Lowest energy at 4 flux quanta per cell in a hexagonal lattice with plane group p6

A spinless charge in the infinite plane has H = (−i∇ − A)² + V, with

V = −0.3 C₁ − 0.1 C₂
C₁ = cos x + cos y + cos(x − y)
C₂ = cos(3x − 2y) + cos(2x + y) + cos(x − 3y)

The coordinates are the phases bᵢ·r of the cell's reciprocal basis, so ∇² = ∂x² + ∂x∂y + ∂y², with energies in units of ħ²b₁²/2m. Reciprocal vectors G = (h, j) have integer entries, and |G|² = h² + hj + j². Lengths are in units of 1/b₁. The field B = curl A is uniform, and B times the cell's area is 2π × 4. Bound the bottom E₀ of the spectrum.

Bounds are rounded outwards (lower ones down, upper ones up) unless marked ≈, and the factors exp(−X/2) and √(1 − exp(−X)) below are rounded up. Percentages come from the printed numbers.

The cell's area is 4π²/√0.75, so B ≈ 0.551329, and without V the Landau levels are (2n + 1)B. Term by term, V ≥ v = −(0.3×3 + 0.1×3) = −1.2. Hence E₀ ≥ B + v ≥ −0.649. By the diamagnetic inequality, E₀ is also at least its value with no field, which plane waves put above −0.169. To mix the two, let K = (−i∇ − A)² ≥ B and write H = 0.5K + (0.5K + V). The bracket is at least the bottom of −0.5∇² + V, which plane waves put above −0.328. So E₀ ≥ 0.5B − 0.328 ≥ −0.053, better than either.

Let P project on the lowest Landau level. It turns a wave exp(iG·r) into exp(−X/2) times a unitary, with X = |G|²/2B. These are the waves of V and V²:

wave | G² | sum of coefficients' sizes ≤ | X | exp(−X/2) ≤
C₁ | 1 | 3 | 0.907 | 0.636
C₂ | 7 | 3 | 6.35 | 0.042
C₃ = cos(2x − y) + cos(x − 2y) + cos(x + y) | 3 | 3 | 2.72 | 0.257
C₄ = cos 2x + cos 2y + cos(2x − 2y) | 4 | 3 | 3.628 | 0.164
C₅ = cos(3x − y) + cos(2x − 3y) + cos(x + 2y) | 7 | 3 | 6.35 | 0.042
C₆ = cos 3x + cos 3y + cos(3x − 3y) | 9 | 3 | 8.16 | 0.017
C₇ = cos(4x − 2y) + cos(2x − 4y) + cos(2x + 2y) | 12 | 3 | 10.9 | 0.005
C₈ = cos(4x − 3y) + cos(3x + y) + cos(x − 4y) | 13 | 3 | 11.8 | 0.003
C₉ = cos(5x − y) + cos(4x − 5y) + cos(x + 4y) | 21 | 3 | 19.0 | 0.001
C₁₀ = cos(6x − 4y) + cos(4x + 2y) + cos(2x − 6y) | 28 | 3 | 25.4 | 0.001

So ‖PVP‖ ≤ 0.9×0.636 + 0.3×0.042 = 0.585. Each wave leaks out of the level with amplitude √(1 − exp(−X)), so the squared coupling to higher levels is at most (0.9×0.773 + 0.3×1)² ≤ 0.992. It's also at most ‖PV²P‖, and
V² = 0.15 + 0.09 C₁ + 0.01 C₂ + 0.12 C₃ + 0.075 C₄ + 0.03 C₅ + 0.03 C₆ + 0.03 C₇ + 0.03 C₈ + 0.01 C₉ + 0.005 C₁₀
makes that at most 0.15 + 0.27×0.636 + 0.03×0.042 + 0.36×0.257 + 0.225×0.164 + 0.09×0.042 + 0.09×0.017 + 0.09×0.005 + 0.09×0.003 + 0.03×0.001 + 0.015×0.001 ≤ 0.459. The two blocks of H are at least B − 0.585 ≥ −0.0337 and 3B + v ≥ 0.4539. The 2×2 matrix with that diagonal and squared coupling 0.459 gives E₀ ≥ −0.510, which is no improvement. From above, the level's Gaussian state damps each wave by exp(−X). Centred at (0, 0)π, where C₁ ≈ 3.00 and C₂ ≈ 3.00, it gives E₀ ≤ 0.188.

The unitaries for (1, 0) and (0, 1) commute up to exp(±2πi × 1/4), so they reduce to 4×4 clock and shift matrices, times phases exp(iθ₁) and exp(iθ₂). Now let P keep N levels. At each θ, Ritz's method gives an upper bound. Any E < (2N + 1)B + v is a lower one if no eigenvalue falls below it on subtracting [PV²P − (PVP)²]/[(2N + 1)B + v − E] (Schur). The best state's energy is stationary in θ, so a grid of half-spacing δ misses it by at most ½Σ|V(G)|(|h| + |j|)²δ² ≈ 3.40δ², an allowance that the lower bounds include.

N | (2N + 1)B + v | E₀ ≥ | E₀ ≤ | width/(B − E₀) | allowance for θ | time
1 | 0.45 | −0.104 | 0.186 | 63% | 0.0065 | 0.3 s
2 | 1.56 | 0.060 | 0.114 | 12% | 0.00072 | 2.6 s
4 | 3.76 | 0.0846 | 0.0926 | 1.7% | 0.00072 | 2.9 s
8 | 8.17 | 0.0872 | 0.0888 | 0.35% | 0.00072 | 3.9 s
20 | 21.40 | 0.08738 | 0.08811 | 0.16% | 0.00072 | 19 s

So 0.08738 ≤ E₀ ≤ 0.08811, and the lattice lowers the energy by between 0.46321 and 0.46395. The table's percentages take B − E₀ as 0.46321. The lowest level's upper bound alone finds 79% of the proved 0.46321. At other fields:

flux quanta | B | E₀ | B − E₀
0 | 0 | [−0.169, −0.168] | [0.168, 0.169]
2 | 0.2757 | [−0.066, −0.064] | [0.339, 0.342]
4 | 0.551329 | [0.08738, 0.08811] | [0.46321, 0.46395]
8 | 1.1027 | [0.474, 0.477] | [0.625, 0.629]